Is there a gap in a chain of 3 species with biased exchange?

Each site of an infinite chain has the states |0⟩, |1⟩, |2⟩, and H = Σhᵢ, where hᵢ acts on 2 consecutive sites as P₁ + P₂, with orthogonal projectors on
P₁: |02⟩ − 2|20⟩
P₂: |12⟩ − 4|21⟩
Bound Δ, the infimum of the positive spectrum over all finite defects and domain walls between zero-energy states.

All bounds are rounded outwards (lower ones down, upper ones up). The percentage after “at least” comes from the printed bounds, and is rounded down.

The moves conserve the counts N(1) and N(2). Up to period 3, the repeating patterns on which no term acts are 0, 1, 2, 01, 001 and 011.

Upper bounds. H maps a finite defect in such patterns only to other shapes and positions of it, and any positive level among these is at least Δ (z is the Bloch phase per step, tried at ±1). A search of hundreds of defects for low levels gave these examples:
- …111 2 111… only hops, in steps of 1. On it 17H = 17 − 4z − 4z⁻¹. At z = 1 this is 9/17.
- …0101 2 0101… and …1010 2 1010… form a closed class, which travels in steps of 2. On it 85H = [[73,−20−34z⁻¹], [−20−34z,97]]. At z = 1 the lowest level is (85 − 6√85)/85 ≤ 0.3493.
- …000 2 000… only hops, in steps of 1. On it 5H = 5 − 2z − 2z⁻¹. At z = 1 this is 1/5.

On 3 sites, h₁+h₂ splits the strings on which it acts into connected classes:
002 020 200 (and 1 more with this spectrum): [[1,−2,0], [−2,5,−2], [0,−2,4]]/5, eigenvalues 0, 3/5, 7/5
012 021 201: [[5,−20,0], [−20,97,−34], [0,−34,68]]/85, characteristic polynomial x(85x² − 170x + 69), eigenvalues 0, (85 − 4√85)/85, (85 + 4√85)/85
102 120 210: [[17,−34,0], [−34,73,−20], [0,−20,80]]/85, characteristic polynomial x(85x² − 170x + 81), eigenvalues 0, (85 − 2√85)/85, (85 + 2√85)/85
112 121 211 (and 1 more with this spectrum): [[1,−4,0], [−4,17,−4], [0,−4,16]]/17, eigenvalues 0, 13/17, 21/17

On 4 sites, h₁+h₂+h₃ has these lowest classes:
0002 0020 0200 2000 (and 1 more with this spectrum): [[1,−2,0,0], [−2,5,−2,0], [0,−2,5,−2], [0,0,−2,4]]/5, characteristic polynomial x(x − 1)(25x² − 50x + 17), eigenvalues 0, (5 − 2√2)/5, 1, (5 + 2√2)/5
0012 0021 0201 2001: [[5,−20,0,0], [−20,97,−34,0], [0,−34,85,−34], [0,0,−34,68]]/85, characteristic polynomial x(x − 1)(425x² − 850x + 277), eigenvalues 0, (85 − 2√629)/85, 1, (85 + 2√629)/85
0022 0202 0220 2002 2020 2200: [[1,−2,0,0,0,0], [−2,6,−2,−2,0,0], [0,−2,5,0,−2,0], [0,−2,0,5,−2,0], [0,0,−2,−2,9,−2], [0,0,0,0,−2,4]]/5, characteristic polynomial x(x − 1)(25x² − 50x + 17)(25x² − 75x + 42), eigenvalues 0, (5 − 2√2)/5, (15 − √57)/10, 1, (5 + 2√2)/5, …

Lower bounds. Let εₘ be the least nonzero level of m consecutive terms with open ends. Terms more than 1 apart commute, so their products are ≥ 0, and ‖h‖ ≤ 1. Squaring the block and adding its translates, as Knabe did, then gives Δ ≥ (mεₘ − 1)/(m − 1). Gosset and Mozgunov's weights j(m + 1 − j) on the terms give (ε₇ − 1/12) at m = 7. A semidefinite program also finds a γ for which H² − γH splits into positive m-term pieces and positive distant products, so Δ ≥ γ.
m | largest matrix | εₘ ≥ | in the class of | Knabe | Gosset–Mozgunov | unknowns in the program | γ | seconds
2 | 3 | 0.5661 | 012 | 0.1322 | 0.1322 | 2 | 0.199999 | 0.02
3 | 6 | 0.4098 | 0012 | 0.1147 | 0.1525 | – | not run | 0.01
4 | 10 | 0.3368 | 00012 | 0.115 | 0.162 | – | not run | 0.03
5 | 20 | 0.2966 | 000012 | 0.120 | 0.168 | – | not run | 0.06
6 | 35 | 0.2719 | 0000012 | 0.126 | 0.170 | – | not run | 0.2
7 | 70 | 0.2557 | 00000012 | 0.131 | 0.172 | – | not run | 0.4

A short certificate, checked exactly, is M = {h₁,h₂} + ΣᵢΣ_P aᵢ(P) Pᵢ ≥ 0, where h = ΣP:
projector | a₁, a₂ | 1 − Σa
P₁ | 2/5, 2/5 | 1/5
P₂ | 1/4, 11/20 | 1/5
The anticommutators have total weight 1 at distance 1, as in H², and farther terms commute and have products ≥ 0. So the translates of M add up to at most H² − (1/5)H, and Δ ≥ 1/5. On each class of connected states on which a term acts, M is
002 020 200 (and 1 more with this spectrum): [[2,−6,4], [−6,18,−12], [4,−12,8]]/25, eigenvalues 0 (×2), 28/25
012 021 201: [[55,−300,160], [−300,1656,−912], [160,−912,544]]/1700, eigenvalues 0, 0.0197, 1.31
102 120 210: [[136,−312,160], [−312,729,−420], [160,−420,400]]/1700, characteristic polynomial x(28900x² − 21505x + 1458), eigenvalues 0, 0.0754, 0.669
112 121 211 (and 1 more with this spectrum): [[187,−828,320], [−828,3717,−1620], [320,−1620,1360]]/5780, eigenvalues 0, 0.0951, 0.816

The certificate meets the last defect's level, so Δ = 1/5 exactly. The level ε₇ exceeds Δ by at least 27%.